Gap of a valence-bond solid of spins 3/2, 1 and 2

An infinite chain repeats the sites A, B, C, D, E, F, of spins 3/2, 1, 1, 1, 3/2, 2. H = Σhᵢ has P(5/2) on AB, P(2) on BC, P(2) on CD, P(5/2) on DE, P(5/2) + P(7/2) on EF and P(5/2) + P(7/2) on FA, where P(J) projects two neighbours on total spin J. Bound the bulk gap Δ.

All bounds are rounded outwards (lower ones down, upper ones up). The percentage width comes from the printed bounds, as does the percentage after “at least”, which is rounded down.

The ground state Ω has n = 1, 1, 1, 1, 2, 2 spin-½ singlets on AB, BC, CD, DE, EF, FA, which caps J at 3/2, 1, 1, 3/2, 3/2, 3/2, and is unique by the AKLT argument. With x = Sᵢ·Sᵢ₊₁:
AB, DE: J = 1/2, 3/2, 5/2 has x = −5/2, −1, 3/2, so h = (2x + 5)(x + 1)/20
BC, CD: J = 0, 1, 2 has x = −2, −1, 1, so h = (x + 2)(x + 1)/6
EF, FA: J = 1/2, 3/2, 5/2, 7/2 has x = −9/2, −3, −1/2, 3, so h = −(2x + 9)(x + 3)(x − 4)/90

Upper bounds. The single mode ΣuᵢSᵢᶻΩ is orthogonal to Ω. Sᵢᶻ raises a bond's total spin J by at most 1, so the bond costs K|uᵢ − uᵢ₊₁|², with K the product of the top J's probability, the mean squared matrix element and the first penalty. Correlations are ⟨SᵢᶻSⱼᶻ⟩ = (Sᵢ+1)(Sⱼ+1)/3 times −n/(n+2) for each bond between.
bond | J: probability | squared element | K | −n/(n+2)
AB | 1/2: 4/9, 3/2: 5/9 | 3/2 → 5/2: 3/10 | 1/6 | −1/3
BC | 0: 1/3, 1: 2/3 | 1 → 2: 5/18 | 5/27 | −1/3
CD | 0: 1/3, 1: 2/3 | 1 → 2: 5/18 | 5/27 | −1/3
DE | 1/2: 4/9, 3/2: 5/9 | 3/2 → 5/2: 3/10 | 1/6 | −1/3
EF | 1/2: 1/2, 3/2: 1/2 | 3/2 → 5/2: 7/10 | 7/20 | −1/2
FA | 1/2: 1/2, 3/2: 1/2 | 3/2 → 5/2: 7/10 | 7/20 | −1/2
For uᵢ = (−1)ⁱ a cell has energy 758/135 and squared norm 6752/323, so Δ ≤ 0.269. Multiplying uᵢ by 2, 2, 1, 2, 2, 2 on A, B, C, D, E, F changes these to 298/15 and 1278/17, so Δ ≤ 0.265. Optimizing a plane wave that alters Ω's matrix-product tensors on 1, 2, 3, 4 sites (19, 63, 196, 612 parameters, 1 s) gives Δ ≤ 0.264, 0.2345, 0.23281, 0.23264 at a phase per cell of 0. On 3 sites, waves with Sᶻ = 0, 1, 2 give 0.23281, 0.23281, 0.581.

On three sites the penalized spins of the two bonds overlap by 6j symbols. The lowest sectors of h₁ + h₂ with several states in which both bonds can be penalized:
sites | total spin | bond spins | overlaps | least nonzero level
ABC | 3/2 | 5/2 × 2 | [[√5/10]] | 20E² − 40E + 19 = 0, E = (10 − √5)/10
ABC | 5/2 | 5/2 × 2 | [[√30/10]] | 10E² − 20E + 7 = 0, E = (10 − √30)/10
BCD | 1 | 2 × 2 | [[1/6]] | 5/6
BCD | 2 | 2 × 2 | [[1/2]] | 1/2
DEF | 3/2 | 5/2 × 5/2 | [[3/10]] | 7/10
DEF | 5/2 | 5/2 × 5/2,7/2 | [[6√14/35,1/√35]] | (E − 1)(25E² − 50E + 14) = 0, E = (5 − √11)/5
DEF | 7/2 | 5/2 × 5/2,7/2 | [[3√105/35,2√70/35]] | 1
EFA | 1 | 5/2 × 5/2 | [[3/10]] | 7/10
EFA | 2 | 5/2,7/2 × 5/2,7/2 | [[47/70,4√3/35], [4√3/35,1/35]] | (50E² − 65E + 14)(50E² − 135E + 84) = 0, E = (13 − √57)/20
EFA | 3 | 5/2,7/2 × 5/2,7/2 | [[23/35,6√10/35], [6√10/35,1/7]] | 4/5
CDE has the same least levels as ABC.
FAB has the same least levels as DEF.
Over all sectors, listed or not, the nonzero levels are at least 0.4522 on ABC and CDE; 1/2 on BCD; 0.3366 on DEF and FAB; 0.2725 on EFA. As H² ≥ Σ(hᵢ + hᵢ₊₁)² − Σhᵢ², and h² is at most its largest weight times h, H² ≥ γH holds with γ, set by EF, equal to 0.3366 + 0.2725 − 1, which is not positive.

Lower bounds. Let εₘ be the least nonzero level of m consecutive terms with open ends. Terms more than 1 apart commute, so their products are ≥ 0, and ‖h‖ ≤ 1. Squaring the block and adding its translates, as Knabe did, then gives Δ ≥ (mεₘ − 1)/(m − 1). Gosset and Mozgunov's weights j(m + 1 − j) on the terms give (28/27)(ε₆ − 3/28) at m = 6. More flexibly, a semidefinite program makes Σᵢⱼhᵢhⱼ/(m − |i − j|) − γΣhᵢ/m + Y⊗1 − 1⊗Y ≥ 0 on the block, where Y acts on the excited states of m − 1 terms, within each total spin. Over all translates Y cancels and only distant products are missing, so H² ≥ γH and Δ ≥ γ.
m | largest matrix | εₘ ≥ | its total spin and sites | Knabe | Gosset–Mozgunov | unknowns in Y | γ | seconds
2 | 4 | 0.2725 | 2, EFA | none | none | 8 | fails (≈ −0.25) | 0.04
3 | 10 | 0.2653 | 2, DEFA | none | none | 74 | 0.174 | 0.2
4 | 27 | 0.2396 | 2, DEFAB | none | 0.0471 | 640 | 0.2279 | 0.7
5 | 73 | 0.2441 | 1, CDEFAB | 0.0551 | 0.110 | 5657 | 0.23188 | 28
6 | 284 | 0.2417 | 2, BCDEFAB | 0.0900 | 0.139 | – | not run | 1

What mattered at m = 4. Each version of that inequality is limited by a worst block state (uncertified), whose products at distance 0, 1, … add up to about the best γ, in units of its energy. With Y = 0 it has 14, 36, 36, 14% of its energy on successive terms, whereas Y forces equal shares, on average over where the block starts.
version | % of its energy in the leading parts of h | products by distance | γ
Y = 0 | EF(5/2): 35, FA(5/2): 35, AB(5/2): 14, DE(5/2): 14, the rest: 2 | 1.0000, −1.0862, 0.1244, 0.0020 | 0.0401
no products beyond distance 1 | EF(5/2): 29, FA(5/2): 29, AB(5/2): 15, DE(5/2): 15, the rest: 13 (100% in all before rounding) | 1.0000, −0.9916 | 0.00844
full | EF(5/2): 30, FA(5/2): 30, AB(5/2): 14, DE(5/2): 14, the rest: 12 | 1.000, −0.873, 0.098, 0.003 | 0.2279

So 0.23188 ≤ Δ ≤ 0.23264, a width of 0.33% of the upper bound. The bound from the best explicit u above is too high by at least 13%.